Slowest relaxation of a stirred mixture of 3 species

N particles react by
2A ⇌ A + B, k = 2 forward, 3 back
2A ⇌ A + C, k = 1 forward, 3 back
A + B ⇌ 2B, k = 2 forward, 3 back
A + B ⇌ B + C, k = 1 forward, 3 back
at rates k·nn′/N, or k·n(n − 1)/N for like reactants. Bound the master equation's least nonzero decay rate Δ, over all compositions, as N → ∞.

All bounds are rounded outwards (lower ones down, upper ones up). The percentage width comes from the printed bounds.

Write dp/dt = −Hp/N. Detailed balance holds at A:B:C = 3:2:1, so H is similar to a sum of positive terms hᵢⱼ, one for each pair of particles. Two particles: H = [[6,−3,−3,0,0], [−4,6,0,−6,−3], [−2,0,3,0,0], [0,−2,0,6,0], [0,−1,0,0,3]] on AA,AB,AC,BB,BC; and H = 0 on any other pair. So a pair term has norm at most 11.275.

Upper bounds. The fractions obey a′ = −3a² + 3ac + 3b² + 3bc, b′ = 2a² − ab − 3b², c′ = a² + ab − 3ac − 3bc. Near an equilibrium, linear observables are eigenfunctions up to an error of order 1/√N, so each nonzero eigenvalue x of the linearized dynamics is at least Δ. Among the species present, its matrix is minus the Jacobian. For absent species it is instead minus the rate matrix of one such particle in that background, which counts as lost when a reaction leaves two of them. For example, by composition A:B:C,
0:0:1 has [[3,0,0], [0,3,0], [0,0,0]], x(x − 3)² = 0, so Δ ≤ 3.
3:2:1 has [[15,−15,−15], [−10,15,0], [−5,0,15]]/6, x(2x − 5)(x − 5) = 0, so Δ ≤ 5/2.

Lower bounds. H² sums products of pair terms that coincide (≥ 0), share one particle (T) or are disjoint (R ≥ 0). If T + tR ≥ κH for n particles and some fixed t, averaging over the n-subsets of N particles gives T + tR(n − 3)/(N − 3) ≥ κH(N − 2)/(n − 2). For large N the left side is at most H², so Δ ≥ κ/(n − 2). For n = 3, κ is the least generalized eigenvalue away from the zero mode. On the class of connected states on which H acts:
AAA,AAB,AAC,ABB,ABC,ACC,BBB,BBC,BCC: H = [[18,−6,−6,0,0,0,0,0,0], [−12,18,0,−12,−6,0,0,0,0], [−6,0,12,0,−3,−6,0,0,0], [0,−8,0,18,0,0,−18,−6,0], [0,−4,−4,0,12,0,0,−6,−6], [0,0,−2,0,0,6,0,0,0], [0,0,0,−4,0,0,18,0,0], [0,0,0,−2,−2,0,0,12,0], [0,0,0,0,−1,0,0,0,6]], T = [[270,−144,−126,54,45,36,0,0,0], [−288,336,72,−288,−126,0,162,90,36], [−126,36,120,0,−36,−54,0,0,0], [72,−192,0,330,42,0,−432,−126,0], [60,−84,−48,42,108,0,0,−72,−54], [12,0,−18,0,0,18,0,0,0], [0,24,0,−96,0,0,252,12,0], [0,20,0,−42,−24,0,18,96,0], [0,4,0,0,−9,0,0,0,18]], κ = 1.101
So Δ ≥ 1.10.

Lower bounds on Δ as n grows. Knabe's version uses only the n-particle gap ε and the pair term's norm, and the other columns are κ/(n − 2):
n | largest matrix | gap ε of H ≥ | Knabe (ε − 11.275)/(n − 2) | t = 0 | t = 1 | t = 100 | seconds
3 | 9 | 4.355 | none | 1.10 | 1.10 | 1.10 | 0.02
4 | 14 | 6.221 | none | 1.11 | 1.32 | 1.97 | 0.02
5 | 20 | 8.286 | none | 1.13 | 1.54 | 2.34 | 0.02
7 | 35 | 13.24 | 0.393 | 1.14 | 1.91 | 2.489 | 0.03
10 | 65 | 21.28 | 1.25 | 1.16 | 2.23 | 2.4972 | 0.04
15 | 135 | 33.98 | 1.74 | 1.17 | 2.35 | 2.4984 | 0.09
25 | 350 | 59.06 | 2.07 | 1.17 | 2.420 | 2.49913 | 0.7

So 2.49913 ≤ Δ ≤ 5/2, a width of 0.035% of the upper bound. A worst state (uncertified) at n = 25, t = 100 has mean composition 48:33:19%, against 50:33:17% for the best equilibrium above.